Bounds on the spin states of a dimer of e_g ions with six electrons

The cluster has four orbitals and six electrons, with model parameters in eV:
- ion A: orbitals z² and x²−y² at ε = 0, with z² raised by 1; U = 3, J = 0.7
- ion B: orbitals z² and x²−y² at ε = −1, with z² raised by 1; U = 3, J = 0.7
Each atom has Σ εᵢnᵢ + U Σ nᵢ↑nᵢ↓, plus Kanamori's (U − 5J/2)nᵢnⱼ − 2J Sᵢ·Sⱼ + J(c†ᵢ↑c†ᵢ↓cⱼ↓cⱼ↑ + h.c.) for each pair of its orbitals. The hopping −t Σσ (c†ᵢσ cⱼσ + h.c.) has t = 1 for A(z²)–B(z²); t = 0.25 for A(x²−y²)–B(x²−y²).

E(S) is this finite model's lowest energy with total spin S, measured from 10 eV, the rounded minimum without hopping. Which spin is lowest, and how much of the Hilbert space does a proof need?

Bounds are rounded outwards (lower ones down, upper ones up, after a tiny safety margin that can shift even round values). Unless stated otherwise, differences and percentages come from the printed numbers.

Write n(s) for an atom with n electrons and spin s. The atomic multiplets used below are
- A: 2(1) at 1.9; 2(0) at 2.779 and 5.221; 3(1/2) at 6.5 and 7.5; 4(0) at 13
- B: 2(1) at −0.1; 2(0) at 0.779 and 3.221; 3(1/2) at 3.5 and 4.5; 4(0) at 9

Sort the states of spin S into classes by the multiplet on each atom. If a state's parts have lengths xₖ, then ⟨H⟩ ≥ Σ fₖxₖ² − 2Σ τₖₗxₖxₗ, where fₖ is class k's atomic energy and τₖₗ, for l < k, is the norm of the hopping between two classes. So this comparison matrix's lowest eigenvalue bounds E(S) from below. H also conserves the parity of the electron count in each of {A(z²), B(z²)} and {A(x²−y²), B(x²−y²)}, so each parity sector can have its own matrix, and E(S) is at least the least of their bounds. Numerically a lowest state lies in (even, even) for S = 0 and (odd, odd) for S = 1. There the matrix has six classes for S = 0 and four classes for S = 1.

class | A B | f | τ to earlier rows, S = 0 | τ to earlier rows, S = 1 | x² at the bound, S = 0 | true weight
1 | 3(1/2) 3(1/2) | 0 | – | no such state | 0.761 | 0.763
2 | 2(1) 4(0) | 0.9 | no such state | – | – | –
3 | 3(1/2) 3(1/2) | 6.5 + 4.5 − 10 = 1 | no such state | 0.250 to 2 | – | –
4 | 3(1/2) 3(1/2) | 7.5 + 3.5 − 10 = 1 | no such state | 1.00 to 2 | – | –
5 | 2(0) 4(0) | 1.779 | 1.35 to 1 | no such state | 0.171 | 0.171
6 | 3(1/2) 3(1/2) | 2 | 0.106 to 5 | no such state | 0.001 | 0.00009
7 | 4(0) 2(1) | 2.9 | no such state | 1.00 to 3, 0.250 to 4 | – | –
8 | 4(0) 2(0) | 3.779 | 1.35 to 1, 0.106 to 6 | no such state | 0.059 | 0.059
9 | 2(0) 4(0) | 4.221 | 0.425 to 1, 0.337 to 6 | no such state | 0.005 | 0.005
10 | 4(0) 2(0) | 6.221 | 0.425 to 1, 0.337 to 6 | no such state | 0.003 | 0.002

With their entries unrounded, the matrices' lowest eigenvalues are at least −1.0760 and −0.1320. Next, keep all states below a cut in f. Alone they give an upper bound. Keeping their coupling to the rest, whose own block is replaced by floors from its comparison matrix, gives a lower bound. For S = 0 the cuts keep 1, 6 and 9 of 10 states. The last row is a verified diagonalization, and the others took 0.05 s in all.

method | E(0) | E(1)
classes by charge alone | ≥ −1.104 | ≥ −0.879
classes by multiplet | ≥ −1.076 | ≥ −0.132
classes by multiplet and parity | ≥ −1.076 | ≥ −0.132
cut at 1 eV | [−1.076, 0.001] | [−0.132, 0.001]
cut at 3 eV | [−1.073, −0.727] | [−0.132, −0.131]
cut at 6 eV | [−1.073, −1.053] | [−0.132, −0.131]
all states | [−1.0723, −1.0722] | [−0.1320, −0.1319]

For S = 0 the multiplet bound in the sector shown misses the last row's upper end by 0.0038 eV, or 0.35% of |E(0)|, which measures the gain from hopping. Making the true state's couplings between classes all negative accounts for 100% of the unrounded slack; that part is interference around loops of classes. The ground state is a singlet, and the triplet is 940.2 to 940.4 meV higher. Given its upper bound, the rows down to classes by charge alone already exclude the other spin shown.

With every hopping scaled, the bound by multiplet and parity and a numerical eigenvector give these brackets.

factor | E(0) | E(1) | width/|E(0)|
0.25 | [−0.09450, −0.09444] | [−0.00001, 0.00001] | 0.064%
0.5 | [−0.34217, −0.34165] | [−0.00001, 0.00001] | 0.15%
1.5 | [−1.9445, −1.9349] | [−0.70265, −0.70264] | 0.50%
2 | [−2.869, −2.851] | [−1.28690, −1.28689] | 0.63%